Exactly solvable pieces for the SU(3) Heisenberg model on the dice lattice

SU(3) spins, each with three colours, sit on the infinite dice lattice (the dual of the tiling 3.6.3.6). Its 2D cell has three sites (A, B1, B2), and B1(1,0) is B1 shifted by (1,0) cells. Each cell's six bonds are equivalent, with J = 1: A–B1, A–B1(1,0), A–B1(0,1), A–B2, A–B2(−1,0), A–B2(0,−1).
H = Σ J Pᵢⱼ counts each bond once, and Pᵢⱼ swaps two sites' colours. Bound the ground-state energy per site, e.

Decimal bounds are rounded outwards (lower ones down, upper ones up). Gaps and percentages come from the printed numbers.

Let p be the mean of ⟨P⟩ over the bonds. There are 2 bonds per site, so e = 2p. An operator inequality on a small piece, averaged over its symmetry copies, constrains p in any state. Minimizing e under such constraints gives a lower bound. A piece's sites are numbered as listed. The sum C of all swaps within a set equals Σ (column − row) over the boxes of its Young diagram, which has at most three rows, and subsets' diagrams combine by the Littlewood–Richardson rule. Diagrams are given by row lengths, in the order of the C terms.

Single bonds allow −1 ≤ p ≤ 1, so e ≥ −2, with the optimum p = −1.

Stars.
(a) On the six-arm star {A, B1, B2, B1(1,0), B1(0,1), B2(−1,0), B2(0,−1)}, P₁₂+P₁₃+P₁₄+P₁₅+P₁₆+P₁₇ = C(1…7) − C(2…7) has minimum −2, at [3,3,1] [3,3] (C = 1, 3), [4,2,1] [4,2] (C = 3, 5) and [5,1,1] [5,1] (C = 7, 9), and next −1. Its six bonds give 6p ≥ −2, which the last optimum's −6 violates.
By (a), e = (1/3)(6p) ≥ −2/3, now at p = −1/3.

Complete multipartite pieces.
(b) On the square {A, A(1,0), B2, B1(1,0)} (opposite corners first), P₁₃+P₁₄+P₂₃+P₂₄ = C(1…4) − C(3,4) − C(1,2) has minimum −2, at [2,1,1] [2] [1,1] (C = −2, 1, −1) and [2,2] [2] [2] (C = 0, 1, 1), up to swapping like groups of sites, and next 0, for example at [2,1,1] [1,1] [1,1] (C = −2, −1, −1). Its four bonds give 4p ≥ −2, which the last optimum's −4/3 satisfies.
They gain nothing, as p = −1/3 still satisfies the one inequality kept for these pieces.

Trial states give upper bounds.
A group of n sites, antisymmetrized in n colours, has P = −1 inside. Between groups of n and m sites with s colours in common, ⟨P⟩ = s/(nm).
Colour {A, B2, B1(0,1)} with 1,2,3, and repeat in every cell. Then p = (2 × (−1) + 4 × 1/3)/6 = −1/9, so e ≤ −2/9 < −0.2222.
Random colours have e = 2/3, and the trial state gains 8/9 on that.

Each row keeps the pieces above it, except in the last column. Gaps run from the exact fractions above to the −2/9 of the trial state, relative to that gain.
pieces added | inequalities kept for these pieces (the strongest for each left side) | e ≥ | gap | e ≥ from these and single bonds
single bonds | 2 | −2.0000 | 200% | −2.0000
stars | 1 | −0.6667 | 50% | −0.6667
complete multipartite pieces | 1 | −0.6667 | 50% | −1.0000
The last column also rests on:
  for complete multipartite pieces, e = (1/2)(4p) ≥ −1

So −0.6667 ≤ e ≤ −0.2222.

With unweighted pieces alone, the bound depends on the number of colours as follows:
colours | inequalities that decide | e ≥
2 | 6p ≥ −1 (six-arm star) | −1/3
3 | 6p ≥ −2 (six-arm star) | −2/3
4 | 6p ≥ −3 (six-arm star) | −1
5 | 6p ≥ −4 (six-arm star) | −4/3
6 | 6p ≥ −5 (six-arm star) | −5/3
8 | p ≥ −1 (bond) | −2